Which of P, Q, G, T1 and T2 are needed: 10 electrons in 8 orbitals of dimethylformamide with its C4–O bond stretched to 2.10 Å

Dimethylformamide (C₃H₇NO, SMILES CN(C)C=O, with its heavy atoms numbered from the left), with its C4–O bond stretched from 1.21 to 2.10 Å. Its heavy atoms lie in the xy plane. Bond lengths in Å: N–C4 1.34; C4–H12 1.11. We keep 10 electrons in 8 localized RHF/6-31G orbitals, and freeze the other 30. Filled in the mean field: 1 = σ(C4–H12), 2 = πz(N–C4), 3 = pz(O), 4 = p(O), 5 = σ(C4–O). Empty: 6 = σ*(C4–O), 7 = πz*(N–C4), 8 = σ*(C4–H12).

H = Σ h_pq E_pq + ½ Σ (pq|rs)(E_pq E_rs − δ_qr E_ps), where E_pq = a_p†a_q + b_p†b_q, and a and b annihilate up and down electrons. Our bounds are for this finite model, defined by these rounded integrals, with h_pq = h_qp, (pq|rs) = (qp|rs) = (rs|pq) and all others zero. Repulsion integrals under 10 were replaced by their mean field. All energies are in millihartree.
h11 = −3642, h22 = −3065, h33 = −4043, h44 = −4041, h55 = −3931, h66 = −4052, h77 = −3256, h88 = −2782, h14 = 9, h15 = −115, h16 = −89, h18 = −403, h23 = −13, h27 = 314, h37 = −72, h48 = −52, h56 = 168, h58 = −28, h68 = 17
(11|11) = 686, (11|22) = 322, (11|33) = 205, (11|44) = 205, (11|55) = 398, (11|66) = 265, (11|77) = 452, (11|88) = 638, (22|22) = 560, (22|33) = 181, (22|44) = 181, (22|55) = 316, (22|66) = 222, (22|77) = 445, (22|88) = 321, (33|33) = 771, (33|44) = 694, (33|55) = 363, (33|66) = 648, (33|77) = 230, (33|88) = 205, (44|44) = 771, (44|55) = 362, (44|66) = 647, (44|77) = 228, (44|88) = 206, (55|55) = 594, (55|66) = 445, (55|77) = 461, (55|88) = 411, (66|66) = 689, (66|77) = 298, (66|88) = 270, (77|77) = 538, (77|88) = 450, (88|88) = 641
(15|15) = 19, (16|16) = 11, (17|17) = 34, (18|18) = 161, (25|25) = 11, (27|27) = 114, (34|34) = 38, (36|36) = 34, (46|46) = 34, (56|56) = 118, (57|57) = 52, (58|58) = 26, (67|67) = 11, (78|78) = 24
(11|15) = 33, (11|16) = −29, (11|27) = −82, (11|37) = −17, (11|56) = 89, (11|58) = 36, (22|16) = −15, (22|18) = 58, (22|27) = 98, (22|37) = −17, (22|56) = 62, (22|58) = −11, (22|68) = −14, (33|15) = −13, (33|16) = 41, (33|18) = 26, (33|27) = −29, (33|37) = 52, (33|48) = 17, (33|56) = −146, (44|15) = −13, (44|16) = 40, (44|18) = 26, (44|27) = −27, (44|37) = 45, (44|48) = 19, (44|56) = −147, (55|15) = 12, (55|18) = 101, (55|27) = −88, (55|56) = 88, (55|58) = −10, (55|68) = −11, (66|15) = −11, (66|16) = 38, (66|18) = 50, (66|27) = −45, (66|37) = 35, (66|48) = 13, (66|56) = −116, (66|58) = −10, (77|15) = 20, (77|16) = −11, (77|18) = 108, (77|27) = −45, (77|37) = −21, (77|56) = 107, (77|68) = −10, (88|15) = 24, (88|16) = −28, (88|18) = −10, (88|27) = −79, (88|37) = −17, (88|56) = 96, (88|58) = 27
(12|17) = −16, (12|57) = −10, (12|78) = −12, (15|18) = 11, (15|27) = −12, (15|56) = 13, (15|58) = 19, (16|56) = −18, (17|25) = −10, (17|28) = −11, (17|57) = 24, (17|78) = 26, (18|27) = −29, (18|56) = 36, (18|68) = −16, (25|57) = −23, (25|67) = −10, (26|57) = −10, (27|56) = −27, (28|78) = −10, (35|36) = −14, (37|56) = −22, (45|46) = −14, (57|67) = 23, (57|78) = 18, (58|68) = 13

We want the energy E of the lowest singlet to within 20. In which order should the standard conditions be added, and which make others redundant? The variational 2-RDM (two-electron reduced density matrix) lower bound, or bootstrap, is a semidefinite program. Its unknowns are the one- and two-body moments (expectation values), and it minimizes ⟨H⟩ under conditions that the true state meets. The moments that it finds, the minimizer, need not be those of any state. They can be taken real, and averaged over spin rotations and the changes of orbitals' signs that leave H unchanged. They obey the sum rules ⟨N⟩ = 10, ⟨E_pq N⟩ = 10⟨E_pq⟩ and ⟨S²⟩ = 0, with ⟨b_p†a_q S₊⟩ = 0 since S₊ = Σ a_p†b_p annihilates a singlet. The usual conditions are ⟨O†O⟩ ≥ 0 for every O that removes two electrons (the P condition), adds two (Q) or moves one (G), and each splits into a singlet and a triplet block by the spin of O. We start with P alone. We leave aside doublet T2, which is by far the largest block. At each step we try several further conditions, and keep the cheapest that meets the target, or else the cheapest that gains at least half as much as the best.

For orbital 1, say, α1 = a1†a1, β1 = b1†b1, α1′ = 1 − α1, n1 = E11, m1 = 2 − n1, S1 is its spin, and z1, s1 and d1 project on zero, single and double occupation. A configuration lists the number of electrons in each orbital. The upper bound comes from a truncated configuration-interaction (CI) trial state, here CISD (up to two electrons moved from 22222000), at −21362.479. Its main configurations, with their weights rounded down, are 22222000 83.5%, 22121110 5.1%, 22122010 3.8%, 20222020 1.2%, 22220200 1.1%, 22221100 1.0%. We build several such states with the help of full CI, which is affordable here, and pick one with a small error. Full CI also guides the search, by showing how much is left to gain. Numbers are computed in floating point unless they are called proved. Proved bounds are rounded outwards. Unproved energies and gains can be off by 1 in their last digit, as we round them so that they add up. Working uses the printed numbers, an expectation value given without working uses the unrounded moments, and a 0 may be a small number rounded.

Step 1. P alone gives −29786.205, which leaves a gap of 8423.726. We show a few of the moments, rounded, in units of 10⁻³. We mostly pick ones that differ a lot from the trial state's, or that a test below depends on.
moment | meaning | trial state | minimizer
n6 | electrons in σ*(C4–O) | 132 | 3845
z1 | σ(C4–H12) empty | 7 | −3488
m1n6 | holes in σ(C4–H12) times electrons in σ*(C4–O) | 8 | −24861
m2n6 | holes in πz(N–C4) times electrons in σ*(C4–O) | 3 | 7689
S1·S6 | spin correlation of σ(C4–H12) and σ*(C4–O) | −3 | −2660
E61 | an electron from σ(C4–H12) to σ*(C4–O) | 41 | 366
E65 | an electron from σ(C4–O) to σ*(C4–O) | −177 | −2065
Against the trial state, the minimizer changes the terms of H that move no electrons by −3631.79. Among the others, it saves most on moving an electron from σ(C4–O) to σ*(C4–O) (−3949.31).

To find the numbered tests, we scan thousands of simple inequalities at the minimizer, and pick a few that it breaks, favouring short ones with a large estimated gain.

(1) This tests the spins and occupations of σ(C4–H12) and σ*(C4–O) with the G operators u = a1†a6 and v = b1†b6.
⟨u†u⟩ = ⟨α1′α6⟩ = −5329, which is already impossible
⟨v†v⟩ = ⟨β1′β6⟩ = −5329, which is already impossible
⟨u†v⟩ = ⟨a1†b6†b1a6⟩ = 1773
For O = u − v, ⟨O†O⟩ = −5329 + (−5329) − 2(1773) = −14204, which is impossible. The trial state gives 2.1.

(2) This tests a diagonal element of Q on σ(C4–H12), with u = a1†b1†.
⟨u†u⟩ = ⟨α1′β1′⟩ = −3488, which is impossible. The trial state gives 6.9.

Erdahl's T1 condition is ⟨O†O + OO†⟩ ≥ 0 for any sum O of products of three annihilators. The three-body terms cancel. T2 is like T1, but for products of a creator followed by two annihilators. Doublet or quartet limits O to that spin.
A condition's cost is its number of Lagrange multipliers: one for an equation or inequality, and r(r + 1)/2 for each spin block with r rows, which makes 6304 for P, Q and G. Its least eigenvalue is that of its matrix at the current minimizer, in the moments' units, with a row for each distinct product of operators. Its gain is the rise in the bound when we add it and solve again.
condition | cost | least eigenvalue | gain
singlet Q | 666 | −3997 | 4899.761
triplet Q | 406 | −1500 | 5151.015
singlet G | 2080 | −19979 | 8289.600
triplet G | 2080 | −9990 | 5244.338
doublet T1 | 14196 | −3998 | 7435.448
quartet T1 | 1596 | −1500 | 4885.447
quartet T2 | 25200 | −9993 | 7740.120
We keep triplet Q, and the gap falls to 3272.711.

Step 2.
moment | meaning | trial state | minimizer
z1 | σ(C4–H12) empty | 7 | −942
m1m3 | holes in σ(C4–H12) times holes in pz(O) | 3 | 4684
S1·S3 | spin correlation of σ(C4–H12) and pz(O) | −1 | −3507
S2·S6 | spin correlation of πz(N–C4) and σ*(C4–O) | 0 | −1408
E65 | an electron from σ(C4–O) to σ*(C4–O) | −177 | −537

(3) An odd number of electrons in pz(O) and p(O) leaves a net spin. With Y = 2 m1 − m3 − m4 + 1 and T = S3 − S4, Y + 2Tz is odd, so its square is at least 1, and averaging over rotations gives 3Y² + 4T² ≥ 3.
⟨Y²⟩ = ⟨1 + 8 m1 − m3 − m4 + 8 z1 + 2 z3 + 2 z4 − 4 m1m3 − 4 m1m4 + 2 m3m4⟩ = 1000 + 8(57) − 41 − 682 + 8(−942) + 2(−959) + 2(−318) − 4(4684) − 4(−563) + 2(−631) = −27103
⟨T²⟩ = ⟨¾ s3 + ¾ s4 − 2 S3·S4⟩ = ¾(1959) + ¾(1318) − 2(481) ≈ 1496
⟨3Y² + 4T² − 3⟩ = 3(−27103) + 4(1496) − 3000 = −78325, which is impossible. The trial state gives 645.

(4) This tests a diagonal element of T1 on σ(C4–H12) and σ*(C4–H12), with u = a1b1a8, writing (u,v) for ⟨u†v + vu†⟩.
(u,u) = ⟨α1β1α8 + α1′β1′α8′⟩ = ⟨α8 + α1′β1′ − α1′α8 − β1′α8⟩ = 23 + (−942) − 21 − 22 = −962, which is impossible. The trial state gives 0.5.

condition | cost | least eigenvalue | gain
singlet Q | 666 | −972 | 2344.606
singlet G | 2080 | −3402 | 3164.625
triplet G | 2080 | −2436 | 1314.751
doublet T1 | 14196 | −984 | 2650.067
quartet T1 | 1596 | −51 | 21.458
quartet T2 | 25200 | −2449 | 2592.638
The last addition has cut the gain of quartet T1 from 4885.447 to 21.458. We keep singlet Q, and the gap falls to 928.105.

Step 3.
moment | meaning | trial state | minimizer
m1n8 | holes in σ(C4–H12) times electrons in σ*(C4–H12) | 28 | 1680
m4n6 | holes in p(O) times electrons in σ*(C4–O) | 36 | 1916
S1·S4 | spin correlation of σ(C4–H12) and p(O) | 0 | −1054
S3·S7 | spin correlation of pz(O) and πz*(N–C4) | −66 | −1378
E65 | an electron from σ(C4–O) to σ*(C4–O) | −177 | 128
With K = n6 + n7 + n8 electrons excited, ⟨K(K − 1)⟩/⟨K⟩ would be 1 for double excitations alone. It is 0.82 in the trial state and 1.82 in the minimizer, whose excitations come in larger bunches.

(5) This tests a diagonal element of T1 on σ(C4–H12) and σ*(C4–H12), with u = a1a8b8.
(u,u) = ⟨α1α8β8 + α1′α8′β8′⟩ = ⟨α1′ − α1′α8 − α1′β8 + α8β8⟩ = 433 − 427 − 413 + 2 = −405, which is impossible. The trial state gives 3.3.

(6) An odd number of electrons in pz(O), p(O) and σ*(C4–O) leaves a net spin. With Y = m3 + m4 − n6 − 1 and T = S3 + S4 + S6, Y + 2Tz is odd, so 3Y² + 4T² ≥ 3.
⟨Y²⟩ = ⟨1 − m3 − m4 + 3 n6 + 2 z3 + 2 z4 + 2 d6 + 2 m3m4 − 2 m3n6 − 2 m4n6⟩ = 1000 − 996 − 997 + 3(1019) + 2(27) + 2(2) + 2(38) + 2(31) − 2(1958) − 2(1916) = −5488
⟨T²⟩ = ⟨¾ s3 + ¾ s4 + ¾ s6 + 2 S3·S4 + 2 S3·S6 + 2 S4·S6⟩ = ¾(941) + ¾(993) + ¾(944) + 2(8) + 2(8) + 2(−52) = 2086.5
⟨3Y² + 4T² − 3⟩ = 3(−5488) + 4(2086.5) − 3000 = −11118, which is impossible. The trial state gives 896.

condition | cost | least eigenvalue | gain
singlet G | 2080 | −1985 | 886.721
triplet G | 2080 | −969 | 50.310
doublet T1 | 14196 | −499 | 618.093
quartet T1 | 1596 | −497 | 390.407
quartet T2 | 25200 | −994 | 649.525
The last addition has raised the gain of quartet T1 from 21.458 to 390.407. We keep singlet G, and the gap falls to 41.384.

Step 4.
moment | meaning | trial state | minimizer
d8 | σ*(C4–H12) doubly occupied | 7 | 18
m3 | holes in pz(O) | 111 | 255
m2n8 | holes in πz(N–C4) times electrons in σ*(C4–H12) | 1 | 34
S3·S7 | spin correlation of pz(O) and πz*(N–C4) | −66 | −181
E65 | an electron from σ(C4–O) to σ*(C4–O) | −177 | −240
Against the trial state, the minimizer changes the terms of H that move no electrons by +77.93. Among the others, it saves most on moving an electron from σ(C4–O) to σ*(C4–O) (−39.94), then a pair from σ(C4–O) to σ*(C4–O) (−20.27), then a pair from σ(C4–H12) to σ*(C4–H12) (−16.66).
⟨K(K − 1)⟩/⟨K⟩ is 1.45, against 0.82 in the trial state.

(7) This tests a diagonal element of T2 on σ(C4–H12) and σ*(C4–H12), with u = b8†a1a8.
(u,u) = ⟨α1α8β8′ + α1′α8′β8⟩ = ⟨α8 − α1′α8 + α1′β8 − α8β8⟩ = 16 − 16 + 13 − 18 = −5, which is impossible. The trial state gives 0.4.

(8) This tests the spins and occupations of σ(C4–H12), πz(N–C4) and σ*(C4–H12) with the T1 operators u = a1a2b8 and v = a1b2a8.
(u,u) = ⟨α1α2β8 + α1′α2′β8′⟩ = ⟨β8 + α1′α2′ − α1′β8 − α2′β8⟩ = 16 + 2 − 13 − 10 = −5, which is already impossible
(v,v) = ⟨α1β2α8 + α1′β2′α8′⟩ = ⟨α8 + α1′β2′ − α1′α8 − β2′α8⟩ = 16 + 3 − 16 − 10 = −7, which is already impossible
(u,v) = ⟨−a2†b8†b2a8⟩ = 4
For O = u − v, (O,O) = −5 + (−7) − 2(4) = −20, which is impossible. The trial state gives 1.2.

condition | cost | least eigenvalue | gain
triplet G | 2080 | −32 | 6.242
doublet T1 | 14196 | −43 | 16.097
quartet T1 | 1596 | −6.8 | 2.654
quartet T2 | 25200 | −45 | 17.428
We keep doublet T1, and the gap falls to 25.287.

Step 5.
moment | meaning | trial state | minimizer
n6 | electrons in σ*(C4–O) | 132 | 258
m1n8 | holes in σ(C4–H12) times electrons in σ*(C4–H12) | 28 | 42
S2·S6 | spin correlation of πz(N–C4) and σ*(C4–O) | 0 | 7
S3·S7 | spin correlation of pz(O) and πz*(N–C4) | −66 | −141
E65 | an electron from σ(C4–O) to σ*(C4–O) | −177 | −227
⟨K(K − 1)⟩/⟨K⟩ is 1.40, against 0.82 in the trial state.

(9) The spin of σ*(C4–O) can couple to πz(N–C4) only while that holds one electron, and S2·S6 is −¾ in a singlet and ¼ in a triplet. So S2·S6 ≤ ¼ s2.
⟨¼ s2 − S2·S6⟩ = ¼(8) − 7 = −5, which is impossible. The trial state gives 1.2.

(10) This tests a diagonal element of T1 on σ(C4–H12), πz(N–C4) and σ*(C4–H12), with u = a1a2a8.
(u,u) = ⟨α1α2α8 + α1′α2′α8′⟩ = ⟨α8 + α1′α2′ − α1′α8 − α2′α8⟩ = 13 + 0 − 11 − 4 = −2, which is impossible. The trial state gives 0.2.

condition | cost | least eigenvalue | gain
triplet G | 2080 | −6.7 | 1.003
quartet T1 | 1596 | −2.8 | 0.773
quartet T2 | 25200 | −14 | 4.093
We keep quartet T2, and the gap falls to 21.194.

We stop here, at our limit of five steps.

The bound falls short of the target.

T2′ extends T2 by letting each of its two squares add its own single annihilators, on any of the same orbitals, to O.
We are left with singlet P, triplet P, triplet Q, singlet Q, singlet G, doublet T1 and quartet T2, which cost 43620 and leave 21.194. For comparison, P, Q and G leave 35.142, and all nine blocks leave 20.938. Adding all of T2′ to those, at a cost of 164856, would leave 11.440.

For the conditions that we kept, the Lagrange multipliers write H as a constant plus terms with nonnegative expectation values (a sum-of-squares certificate, too long to print). Rounding them and the trial state, checking in exact arithmetic and rounding the result outwards proves −21383.674 ≤ E ≤ −21362.478.
Evaluating the certificate in the trial state shows where the remaining gap is, rounded so as to add up: 0.860 in singlet P, 0.030 in triplet Q, 3.014 in singlet Q, 11.892 in singlet G, 2.393 in doublet T1 and 3.005 in quartet T2. The other condition has under 0.001. Full CI gives −21370.252, so 7.773 of the gap is the trial state's own error.